A donor with 35 nuclei, in a field

An electron spin 1/2 has H = 80 Sᶻ + Σ A S·I (model values, MHz) with 1 × ³¹P (I = 1/2, A = 40), 2 × ²⁹Si (I = 1/2, A = 24), 2 × ²⁹Si (I = 1/2, A = 12), 6 × ²⁹Si (I = 1/2, A = 5) and 24 × ²⁹Si (I = 1/2, A = 1). Bound the lowest energy E at M = Sᶻ + Σ Iᶻ = −11, 0 and 13.

Bounds are rounded outwards (lower ones down, upper ones up), and the pieces' minima and the coefficients in Hψ/ψ are rounded down. Gains and percentages come from the printed bounds.

A star of bonds has no sign problem, so by Perron–Frobenius each group's total spin K is maximal in the lowest state, K = (1/2, 1, 1, 3, 12). Give each a piece A S·K + βSᶻ − μm, with m = Sᶻ + Kᶻ. These sum to H − μM if Σβ = 80 + 4μ, and then E ≥ μM + the sum of their minima. Their lower Breit–Rabi levels are −A/4 − μm − ½√(A²(K+½)² + 2Aβm + β²), or AK/2 ± β/2 − μm in the stretched states m = ±(K+½). With μ = 0, β = (43, 24, 12, 1, 0) gives E ≥ −39.365 − 30.739 − 15.370 − 10.364 − 6.500 = −102.338 at every M.

Barta's bound is E ≥ min Hψ/ψ for any ψ > 0, with the off-diagonal elements made negative. View a group as 2K qubits with n up, and take ψ = Π zⁿ. To the diagonal energy, flip-flops add −Σ|A|z(2K − n)/2 with the electron up, and −Σ|A|n/(2z) with it down.

M = −11. The basis state Sᶻ = −1/2, Kᶻ = (1/2, 1, 1, −1, −12) gives E ≤ −(80 + 40×1/2 + 24×1 + 12×1 − 5×1 − 1×12)/2 = −59.5. With μ = −2 the minima are:
  A = 40, β = 25.8, at m = 0: −10 − ½√(40² + 25.8²) ≥ −33.800
  A = 24, β = 10, at m = 1/2: −6 + 1 − ½√(36² + 240 + 10²) ≥ −25.224
  A = 12, β = 6.3, at m = −1/2: −3 − 1 − ½√(18² − 75.6 + 6.3²) ≥ −12.487
  A = 5, β = 15.9, at m = −3/2: −1.25 − 3 − ½√(17.5² − 238.5 + 15.9²) ≥ −13.203
  A = 1, β = 14, at m = −25/2 (stretched): 6 − 7 − 25 ≥ −26.000
So E ≥ −33.800 − 25.224 − 12.487 − 13.203 − 26.000 + 22 = −88.714. With z = (1.6, 1.6, 1.6, 0.89, 0.1), Hψ/ψ is at least:
  electron up, Σn = 6: −105.65 + 52n₁ + 31.2n₂ + 15.6n₃ + 4.725n₄ + 0.55n₅, least at (0, 0, 0, 0, 6): −102.35
  electron down, Σn = 7: 1.5 − 32.5n₁ − 19.5n₂ − 9.75n₃ − 5.309n₄ − 5.5n₅, least at (1, 2, 2, 0, 2): −100.5
So E ≥ −102.35 by Barta. Diagonalizing 179 states certifies [−67.711, −67.710], with ⟨Kᶻ⟩ ≈ (0.44, 0.90, 0.86, −0.82, −11.96).

M = 0. The basis state Sᶻ = −1/2, Kᶻ = (1/2, 1, 1, 3, −5) gives E ≤ −(80 + 40×1/2 + 24×1 + 12×1 + 5×3 − 1×5)/2 = −73. With μ = −0.5 the minima are:
  A = 40, β = 34, at m = 0: −10 − ½√(40² + 34²) ≥ −36.249
  A = 24, β = 17, at m = 1/2: −6 + 0.25 − ½√(36² + 408 + 17²) ≥ −28.072
  A = 12, β = 8, at m = 1/2: −3 + 0.25 − ½√(18² + 96 + 8²) ≥ −13.750
  A = 5, β = 4, at m = 3/2: −1.25 + 0.75 − ½√(17.5² + 60 + 4²) ≥ −10.276
  A = 1, β = 15, at m = −11/2: −0.25 − 2.75 − ½√(12.5² − 165 + 15²) ≥ −10.353
So E ≥ −36.249 − 28.072 − 13.750 − 10.276 − 10.353 = −98.7. With z = (1.67, 1.67, 1.67, 1.67, 1.67), Hψ/ψ is at least:
  electron up, Σn = 17: −140.11 + 53.4n₁ + 32.04n₂ + 16.02n₃ + 6.675n₄ + 1.335n₅, least at (0, 0, 0, 0, 17): −117.415
  electron down, Σn = 18: 1.5 − 31.977n₁ − 19.186n₂ − 9.593n₃ − 3.998n₄ − 0.8n₅, least at (1, 2, 2, 6, 7): −117.623
So E ≥ −117.623 by Barta. Diagonalizing 252 states certifies [−79.273, −79.272], with ⟨Kᶻ⟩ ≈ (0.47, 0.97, 0.98, 2.93, −4.90).

M = 13. The basis state Sᶻ = −1/2, Kᶻ = (1/2, 1, 1, 3, 8) gives E ≤ −(80 + 40×1/2 + 24×1 + 12×1 + 5×3 + 1×8)/2 = −79.5. With μ = 0 the minima are:
  A = 40, β = 43, at m = 0: −10 − ½√(40² + 43²) ≥ −39.365
  A = 24, β = 24, at m = 1/2: −6 − ½√(36² + 576 + 24²) ≥ −30.739
  A = 12, β = 12, at m = 1/2: −3 − ½√(18² + 144 + 12²) ≥ −15.370
  A = 5, β = 1, at m = 5/2: −1.25 − ½√(17.5² + 25 + 1²) ≥ −10.364
  A = 1, β = 0, at m = −23/2: −0.25 − ½√(12.5² + 0²) ≥ −6.500
So E ≥ −39.365 − 30.739 − 15.370 − 10.364 − 6.500 = −102.338. With z = (2.26, 2.26, 2.66, 7.78, 42.9), Hψ/ψ is at least:
  electron up, Σn = 30: −764.36 + 65.2n₁ + 39.12n₂ + 21.96n₃ + 21.95n₄ + 21.95n₅, least at (0, 0, 0, 6, 24): −105.86
  electron down, Σn = 31: 1.5 − 28.85n₁ − 17.31n₂ − 8.256n₃ − 2.822n₄ − 0.512n₅, least at (1, 2, 2, 6, 20): −105.654
So E ≥ −105.86 by Barta. Diagonalizing 108 states certifies [−85.1068, −85.1067], with ⟨Kᶻ⟩ ≈ (0.48, 0.98, 0.99, 2.97, 8.04).

Each bound's distance from the upper end of E's enclosure, relative to that end's gain below the basis state. The last two bounds optimize a log ψ that is quadratic in the n's:
M | gain | pieces | Barta | quadratic, lower | quadratic, upper
−11 | 8.21 | 256% | 422% | −69.23 (19%) | −67.651 (0.72%)
0 | 6.272 | 310% | 611% | −81.00 (28%) | −79.259 (0.21%)
13 | 5.6067 | 307% | 370% | −86.02 (16%) | −85.1043 (0.043%)